Error bounds on the occupation of 3a″ in HSO⁺

HSO⁺ lies in the yz plane, with z pointing from S to O and H on the +y side. It has S–H = 1.40 Å, S–O = 1.46 Å and ∠HSO = 104°. Ĥ is the Coulomb Hamiltonian of 12 electrons (12 more are frozen) in 9 orbitals: 6a′² 7a′² 8a′² 9a′² 2a″² 10a′² of Hartree–Fock (RHF) in cc-pVDZ, and the 3 virtual combinations closest to the STO-3G space. Its rounded integrals define a finite-basis problem, not the continuum one. Energies are in mEh, with totals counted from E(RHF) = −472.547 Eh. The Fock levels are 6a′ −1761 (70% on O), 7a′ −1249 (60% on S), 8a′ −998 (54% on O), 9a′ −940 (65% on O), 2a″ −864 (54% on O), 10a′ −779 (43% on O), 3a″ −258 (54% on S), 11a′ 36 (51% on H) and 12a′ 135 (60% on S). Percentages are uncertified weights of orbitals on atoms and, below, of vectors in excitations i → a of the RHF determinant (only the largest are listed).

ψ is the lowest of 1316 ¹A′ states (in Cs), and A is the occupation of 3a″, the number of electrons in that orbital. Operators are projected on these states. Atomic orbitals are the valence STO-3G functions, projected on the active orbitals and Löwdin-orthogonalized. Enclose ⟨A⟩ in ψ from the means E, a and standard deviations σ, Δ of Ĥ, A in trial states φ: configuration interaction truncated by excitation rank. A sharp floor under the second level may be used. Bounds are rounded outwards. Widths are taken from the printed bounds; other table entries, intermediate steps and diagnostics use unrounded values.

As an exception, ratios quoted in the text come from the printed numbers. Bounds on sin θ are rounded up, and the worst-case cos θ down.

The one-electron matrix of A has the rounded eigenvalues 0 (×8), 1. Filling the unrounded ones from either end with 6 pairs gives A₋ = 0 ≤ A ≤ A₊ = 2. The determinant is an eigenstate of A, with Δ = 0, and its σ² = 420² is 17% 9a′ 2a″ → 3a″ 12a′, 17% 2a″² → 3a″² and 11% 6a′ 2a″ → 3a″ 12a′. The second ¹A′ level (79% 10a′² → 3a″²), rounded down, is β = 157. A verified Cholesky factorization of Ĥ − β plus a rank-one term proves that only ψ lies below it (this step needs the whole matrix, and is not timed below).

Write ψ = φ cos θ + χ sin θ, with χ ⊥ φ. Any admixture of levels above β adds to the spread of φ's energy, so (Temple, Eckart) tan θ ≤ σ/(β − E), which for CISD is 137.5/(157 + 110.2): at worst, sin θ = 0.4576 and cos θ = 0.8891. If B ⪰ 0 has mean b in φ, Cauchy–Schwarz gives ⟨B⟩ ≥ ⟨ψ|B|φ⟩²/b ≥ (b cos θ − Δ sin θ)²/b for a positive bracket (Weinhold). Here a = 0.099 and Δ = 0.4121. For B = A the bracket is 0.099×0.8891 − 0.4121×0.4576 = −0.101, which adds nothing to A₋. For B = 2 − A the bracket is 1.901×0.8891 − 0.4121×0.4576 = 1.502, so ⟨A⟩ ≤ 2 − 1.502²/1.901 ≈ 0.82.

The same steps for each trial state, with the milliseconds taken to find it, give:
φ | dimension | ms | E | σ | a | Δ | sin θ ≤ | lower | upper
RHF | 1 | <0.1 | 0.0 | 420 | 0.000 | 0 | 0.937 | A₋ | 1.76
CISD | 106 | 0.8 | −110.2 | 138 | 0.099 | 0.412 | 0.458 | A₋ | 0.82
CISDT | 396 | 8 | −111.9 | 118 | 0.100 | 0.414 | 0.403 | A₋ | 0.70
CISDTQ | 891 | 95 | −117.4 | 25.8 | 0.114 | 0.441 | 0.0937 | 0.04 | 0.22
CISDTQ5 | 1216 | 290 | −117.5 | 14.0 | 0.114 | 0.441 | 0.0508 | 0.073 | 0.164

The width at CISDTQ5 is 80% of 0.114, the distance from RHF's 0 to the uncertified true 0.114.

Diagonalization (uncertified) gives E₀ = −117.55 and ⟨A⟩ = 0.1145, and locates the slack. For some of the trial states, the table compares the bound on sin θ that an exact E₀ would allow with the true value, and then shows what the error χ is made of and how much it changes ⟨A⟩:
φ | E − E₀ | Eckart's √((E − E₀)/(β − E₀)) | true sin θ | χ | cosine of χ and (A − a)φ | linear term, sin 2θ ⟨χ, Aφ⟩ | ⟨A⟩ − a
CISD | 7.3 | 0.17 | 0.060 | 67% quadruples | 0.21 | 0.010 | 0.016
CISDT | 5.6 | 0.15 | 0.052 | 87% quadruples | 0.23 | 0.0098 | 0.014
CISDTQ | 0.19 | 0.027 | 0.0079 | 69% 5-fold excitations | 0.054 | 0.00037 | 0.00048
CISDTQ5 | 0.053 | 0.014 | 0.0039 | 97% 6-fold excitations | 0.044 | 0.00015 | 0.00018

At CISDT, the bound on sin θ is 7.8 times the truth: it allows for an error only 275 above E₀, while the root-mean-square excitation is 2260. For CISDT, (A − a)φ is 94% doubles and χ mainly quadruples, and taking the two as parallel overstates the linear term 4.3-fold.

With CISDTQ5's sin θ ≤ 0.0508, other observables are bounded too:
observable | range | RHF | a | Δ | lower | upper
valence population of H, the number of electrons in its atomic orbital | [0, 2] | 0.92 | 0.95 | 0.623 | 0.88 | 1.02
dipole moment μ_z, Σqz over all charges q, about the centre of nuclear charge (in D) | [−21.7, 31.5] | −3.3 | −3.0 | 4.96 | −3.6 | −2.3

Varying S–O, with new orbitals, CISDTQ5 gives:
S–O | β − E | σ | sin θ ≤ | range | a | Δ | lower | upper
1.30 Å | 345 | 9.24 | 0.0268 | [0, 2] | 0.074 | 0.356 | 0.056 | 0.095
1.46 Å | 275 | 14.0 | 0.0508 | [0, 2] | 0.114 | 0.441 | 0.073 | 0.164
1.70 Å | 205 | 23.1 | 0.112 | [0, 2] | 0.21 | 0.577 | 0.09 | 0.36
2.00 Å | 119 | 18.9 | 0.157 | [0, 2] | 0.59 | 0.578 | 0.41 | 0.81
2.30 Å | 41 | 9.08 | 0.217 | [0, 2] | 0.92 | 0.296 | 0.75 | 1.09